Glauber dynamics of the Blume–Capel model on the diamond lattice

Every site of the diamond lattice (each site has 4 neighbours) has a spin +, 0 or −. A configuration's weight has a factor 5/3 per bond that is ++ or −− (its inverse if +−) and 1/2 per nonzero spin. At rate 1 each site is redrawn given the rest. Bound the generator's least nonzero decay rate Δ, for all large periodic systems whose sides are multiples of 6 cells.

All bounds and ranges are rounded outwards (lower limits down, upper ones up). The percentage width comes from the printed bounds.

Dobrushin's bound. A one-site difference between two coupled copies heals at rate 1. It spreads to a neighbour no faster than its influence, the total variation by which it changes that neighbour's law. So Δ ≥ 1 − Σ influence. Throughout, outside neighbours are treated as independent, even if shared or adjacent, which only adds cases. A site's law, as one neighbour (the partner) changes, with one row for each value of its odds, up to symmetry:
other neighbours | odds +:0:− without the partner | odds if the partner is +, 0, − | influence (decimals rounded up)
+0− | 1:2:1 | 25:30:9, 1:2:1, 9:30:25 | 1/4
++− | 25:30:9 | 625:450:81, 25:30:9, 1:2:1 | 84/289
++0 | 625:450:81 | 15625:6750:729, 625:450:81, 25:30:9 | 825/2888
+++ | 15625:6750:729 | 390625:101250:6561, 15625:6750:729, 625:450:81 | 0.2431
Here 1 − (4·84/289) is about −0.16, so it fails.

Pairs. Minus the generator is a sum H of projectors hₓ = 1 − (conditional average over site x), which commute unless adjacent, so H² ≥ H + Σ{h,h′} over bonds. Also {h,h′} ≥ −c(h + h′), with c the two sites' maximal correlation given the rest. The largest distinct values:
their odds without each other | joint weights | c²
625:450:81, 1:2:1 | [[15625,18750,5625], [6750,13500,6750], [729,2430,2025]] | 0.0490
625:450:81, 9:30:25 | [[15625,31250,15625], [6750,22500,18750], [729,4050,5625]] | 0.0487
25:30:9, 25:30:9 | [[625,450,81], [450,540,162], [81,162,81]] | 0.0535
25:30:9, 1:2:1 | [[625,750,225], [450,900,450], [81,270,225]] | 0.0587
25:30:9, 9:30:25 | [[625,1250,625], [450,1500,1250], [81,450,625]] | 0.0568
1:2:1, 1:2:1 | [[25,30,9], [30,60,30], [9,30,25]] | 1/16
So c ≤ 1/4. Then 1 − (4·1/4) is 0, so it fails.

The coefficient of h may depend on the other sites, which h leaves alone. An exact check shows {h,h′} + ah + a′h′ ≥ 0 with these a, listed by the site's odds without its partner, for partner +, 0, −:
15625:6750:729 → 0.239, 0.183, 0.153; 625:450:81 → 0.257, 0.21, 0.199; 729:6750:15625 → 0.153, 0.183, 0.239; 25:30:9 → 0.267, 0.231, 0.239; 81:450:625 → 0.199, 0.21, 0.257; 1:2:1 → 0.263, 0.239, 0.263; 9:30:25 → 0.239, 0.231, 0.267
Over its bonds, a site's a add up, for example, to 0.199 + 0.231 + 2·0.263 = 0.956 amid ++0−; 2·0.239 + 2·0.239 = 0.956 amid ++−−; 3·0.231 + 0.263 = 0.956 amid +000; 0.239 + 2·0.239 + 0.239 = 0.956 amid +00−; 0.199 + 2·0.263 + 0.231 = 0.956 amid +0−−; 4·0.239 = 0.956 amid 0000; 0.263 + 3·0.231 = 0.956 amid 000−. The largest possible sum is 0.956, so Δ ≥ 0.044.

Clusters. A semidefinite program shares the products in H² among the bonds and the connected sets of k sites, so that each set's Σb{h,h′} + Σah is ≥ 0 for every boundary. Then Δ ≥ 1 − Σa, summed over the sets that contain a site.
k | shapes | boundary cases | Δ ≥ (each a constant) | Δ ≥ (each a depends on the neighbours) | unknowns in the latter | seconds
2 | 1 | 28 | none | 0.0476 | 21 | 0.05
3 | 1 | 168 | 0.0162 | 0.0669 | 74 | 3
Without the positive products of non-neighbours, k = 3 gives 0.0639.

Upper bound. Δ ≤ ⟨H²⟩/⟨H⟩ for any test function. Take Σεₓuₓ, with u = 1, 0, −1 on +, 0, − and ε of one sign. With dₓ = hₓuₓ, the ratio is 1 + 2Σ_bonds Re(ε*ε′)⟨dd′⟩/Σ_sites |ε|²⟨d²⟩. Each average lies between its extremes over all boundary conditions of a surrounding patch:
patch | ⟨d²⟩ | ⟨dd′⟩ | Δ ≤
8 sites (0.03 s) | 0.316 to 0.458 | −0.105 to −0.055 | 0.520
10 sites (0.4 s) | 0.324 to 0.456 | −0.104 to −0.057 | 0.500
Per cell, the last is 1 + (−8·0.057)/(2·0.456). So 0.0669 ≤ Δ ≤ 0.500, a width of 87% of the upper bound.